A particle in a heptomino

A · · ·
B · · ·
C D E F
G · · ·

A to G are unit squares. Bound the lowest eigenvalue λ of the continuum −∇² in the lettered region, with ψ = 0 on its walls. How much does λ rise when one square is removed?

Bounds, including those on each rise, are rounded outwards (lower ones down, upper ones up). Gaps and rises come from the printed bounds.

Enlarging the region lowers λ, so the enclosing 4×4 box gives λ ≥ π²(1/16 + 1/16) ≥ 1.233. Rounding it into a disc of the same area 7 also lowers it (Faber–Krahn), so λ ≥ 2.4048²π/7 ≥ 2.595. Along a wall-to-wall chord of length ℓ, the kinetic energy is at least π²/ℓ² per unit probability. Summed over the axis-parallel chords through a point, 1/ℓ² is 1/16 + 1/16 = 1/8 in C; 1/16 + 1 = 17/16 in A, B, D, E, F and G. So λ ≥ π²/8 ≥ 1.233.

The inscribed 1×4 rectangle ABCG gives λ ≤ 17π²/16 ≤ 10.49. A better trial state mixes the normalized ground states of two rectangles, each extended by zero: u₁ on ABCG (1×4, level 10.49) and u₂ on CDEF (4×1, level 10.49). Where they overlap, (∫uᵢuⱼ, ∫∇uᵢ·∇uⱼ) is (0.139, 0.172) for u₁u₂. These are rounded to the safe side, and ψ = u₁ + u₂ has ∫ψ² ≥ 2.278 and ∫|∇ψ|² ≤ 21.324, so λ ≤ 9.361.

Hersch's method gives each shared edge its own number p, and adds p∫ψ² over that edge to the energy on one side and −p∫ψ² on the other, which changes nothing in total. Each square then separates into intervals with these Robin coefficients at their ends (∞ at walls), and λ is at least the lowest square's level. The table gives each interval's two coefficients and its ground state, with rounded constants and coordinates measured within the square, and adds up the exact levels, each rounded down.

square | x ends: ground state | y ends: ground state | level ≥
A | (∞, ∞): sin(πx) | (−1.7, ∞): sinh(1.55(1−y)) | 9.86 − 2.42 = 7.44
B | (∞, ∞): sin(πx) | (−1.6, 1.7): sinh(1.60(1−y) + 1.7) | 9.86 − 2.55 = 7.31
C | (∞, 1.6): sin(2.20x) | (1.7, 1.6): cos(1.60y − 0.82) | 4.83 + 2.56 = 7.39
D | (−1.6, 1.6): exp(−1.6x) | (∞, ∞): sin(πy) | −2.56 + 9.86 = 7.30
E | (−1.6, 1.7): sinh(1.60(1−x) + 1.7) | (∞, ∞): sin(πy) | −2.55 + 9.86 = 7.31
F | (−1.7, ∞): sinh(1.55(1−x)) | (∞, ∞): sin(πy) | −2.42 + 9.86 = 7.44
G | (∞, ∞): sin(πx) | (∞, −1.7): sinh(1.55y) | 9.86 − 2.42 = 7.44

Hence λ ≥ 7.30, set by D. Subdividing tightens this. Each row below uses the optimal p on its grid for the lower bound, and Rayleigh–Ritz with piecewise biquadratic functions for the upper one. Graded parts grow as 1:3:5:… from both ends.

parts per side | numbers p | functions | lower | upper | gap/upper | time
1 | 6 | 13 | 7.37 | 8.25 | 11% | 8 ms
2 equal | 40 | 81 | 7.48 | 8.12 | 7.9% | 10 ms
4 equal | 192 | 385 | 7.72 | 8.04 | 4.0% | 30 ms
8 equal | 832 | 1665 | 7.87 | 8.02 | 1.9% | 90 ms
8 graded | 832 | 1665 | 7.937 | 8.003 | 0.82% | 90 ms
16 graded | 3456 | 6913 | 7.981 | 8.000 | 0.24% | 0.4 s

The certificate's 7.30 closes 87% of the gap between Faber–Krahn's 2.595 and the upper bound 8.000.

Removing a square can only raise λ. The same method encloses the new level, here for five of the squares, favouring the well-occupied ones, beside the (uncertified) probability that each held before. Rises are measured from [7.981, 8.000].

removed | probability | lower | upper | rise
A | 0.5% | 8.025 | 8.059 | 0.31% to 0.98%
B, which cuts off A | 11% | 9.342 | 9.367 | 16% to 18%
C, which cuts off G and AB | 61% | 10.96 | 10.97 | 37% to 38%
D, which cuts off EF | 18% | 10.48 | 10.49 | 31% to 32%
G | 8.0% | 9.181 | 9.206 | 14% to 16%